Effective mass along ∇z from the ground state's density, in a hexagonal lattice with space group P6/mcc

In the infinite continuum, H = −∇² + (∇²√ρ)/√ρ has ground state √ρ, where

ρ = 1 − 0.2 C₁
C₁ = [cos(3x − 2y) − cos(3x − y) − cos(2x − 3y) + cos(2x + y) + cos(x − 3y) − cos(x + 2y)] cos z

The coordinates are the phases of the reciprocal basis vectors, in which ∇² = ∂x² + ∂x∂y + ∂y² + 0.5∂z². For small k along ∇z the lowest band is φ|k|². Bound φ = m/m*, which is also a mean-field condensate's superfluid fraction at this density.

Bounds are rounded outwards (lower ones down, upper ones up). Percentages come from the printed numbers.

For periodic u, the state √ρ exp(iκ(z + u)) has energy κ²J, where J = ⟨ρ|∇(z + u)|²⟩ is a mean over the cell. The best u is exact to order κ², so φ = min J/0.5. Subdividing the cell proves 0.22 ≤ ρ ≤ 1.78, so φ ≥ 0.22. By Cauchy–Schwarz, any conserved current also gives a lower bound. A uniform one gives φ ≥ 1/⟨1/ρ⟩ ≥ 0.91, and straight streamlines (Leggett) the mean of each line's harmonic mean, φ ≥ 0.93. At fixed z, ρ averages to 1, so no u(z) improves on φ ≤ 1.

Any u has a residual r = ∇·ρ∇(z + u), and correcting it would lower J by exactly ⟨r (−∇·ρ∇)⁻¹ r⟩. Replacing ρ there by its extremes puts the minimum between J − R/0.22 and J − R/1.78, where R = ⟨r (−∇²)⁻¹ r⟩. These eleven waves are needed, with −∇²f = tf:

wave | t | mean square
f₁ = [cos(3x − 2y) − cos(3x − y) − cos(2x − 3y) + cos(2x + y) + cos(x − 3y) − cos(x + 2y)] sin z | 7.5 | 3/2
f₂ = sin 2z | 2 | 1/2
f₃ = [cos x + cos y + cos(x − y)] sin 2z | 3 | 3/4
f₄ = [cos(2x − y) + cos(x − 2y) + cos(x + y)] sin 2z | 5 | 3/4
f₅ = [cos(3x − 2y) + cos(3x − y) + cos(2x − 3y) + cos(2x + y) + cos(x − 3y) + cos(x + 2y)] sin 2z | 9 | 3/2
f₆ = [cos(4x − 2y) + cos(2x − 4y) + cos(2x + 2y)] sin 2z | 14 | 3/4
f₇ = [cos 4x + cos 4y + cos(4x − 4y)] sin 2z | 18 | 3/4
f₈ = [cos(5x − 4y) + cos(5x − y) + cos(4x − 5y) + cos(4x + y) + cos(x − 5y) + cos(x + 4y)] sin 2z | 23 | 3/2
f₉ = [cos 5x + cos 5y + cos(5x − 5y)] sin 2z | 27 | 3/4
f₁₀ = [cos(6x − 3y) + cos(3x − 6y) + cos(3x + 3y)] sin 2z | 29 | 3/4
f₁₁ = [cos(6x − 4y) + cos(6x − 2y) + cos(4x − 6y) + cos(4x + 2y) + cos(2x − 6y) + cos(2x + 4y)] sin 2z | 30 | 3/2

∇z·∇C₁ = −0.5 f₁. So u = 0 has r = 0.1 f₁ and R = 0.1²×(3/2)/7.5 ≈ 0.002000, giving 0.9818 ≤ φ ≤ 0.9978. Next vary u in f₁.

−∇·(C₁∇f₁) = (3/2) f₂ − (3/4) f₃ − (5/4) f₄ + (9/4) f₅ − (7/2) f₆ − (9/2) f₇ + (23/4) f₈ − (27/4) f₉ − (29/4) f₁₀ + (15/4) f₁₁

With coefficient c₁, J = 0.5 − 0.3 c₁ + 11.25 c₁². Near its minimum, u = 0.013 f₁ has J ≈ 0.498001 and
r = 0.0025 f₁ + 0.0039 f₂ − 0.00195 f₃ − 0.00325 f₄ + 0.00585 f₅ − 0.0091 f₆ − 0.0117 f₇ + 0.01495 f₈ − 0.01755 f₉ − 0.01885 f₁₀ + 0.00975 f₁₁.
Then R ≈ 6.05×10⁻⁵ (its largest parts being 24% from f₈, 15% from f₁₀ and 14% from f₉), so 0.99545 ≤ φ ≤ 0.99594. The best u has the symmetry of ∇z·∇ρ, and all such waves up to a cutoff give:

symmetrized waves in u | J/0.5 ≤ | φ ≥ | φ ≤ | width/(1 − φ) | time
5 with t ≤ 7.5 | 0.99599 | 0.99547 | 0.99593 | 11% | 1 ms
11 with t ≤ 11.5 | 0.99598 | 0.99550 | 0.99592 | 10% | 0.9 ms
27 with t ≤ 21 | 0.99596 | 0.99557 | 0.99591 | 8.2% | 1 ms
60 with t ≤ 37 | 0.995863 | 0.995832 | 0.995859 | 0.65% | 2 ms
132 with t ≤ 61.5 | 0.9958556 | 0.9958510 | 0.9958551 | 0.099% | 3 ms
292 with t ≤ 103.5 | 0.99585439 | 0.99585388 | 0.99585433 | 0.011% | 9 ms
469 with t ≤ 143 | 0.99585427 | 0.99585415 | 0.99585425 | 0.0024% | 16 ms

So 1.00416300 ≤ m*/m ≤ 1.00416311. Second order in ρ − 1 gives 1 − 0.002000/0.5, which is provably too high, by about 3.5% of 1 − φ. Along ∇x, φ lies in [0.96982, 0.97006], so that direction is heavier.

Changing the modulation gives:

ρ | second order | certified φ
1 − 0.1 C₁ | 0.99900 | [0.99899, 0.99900]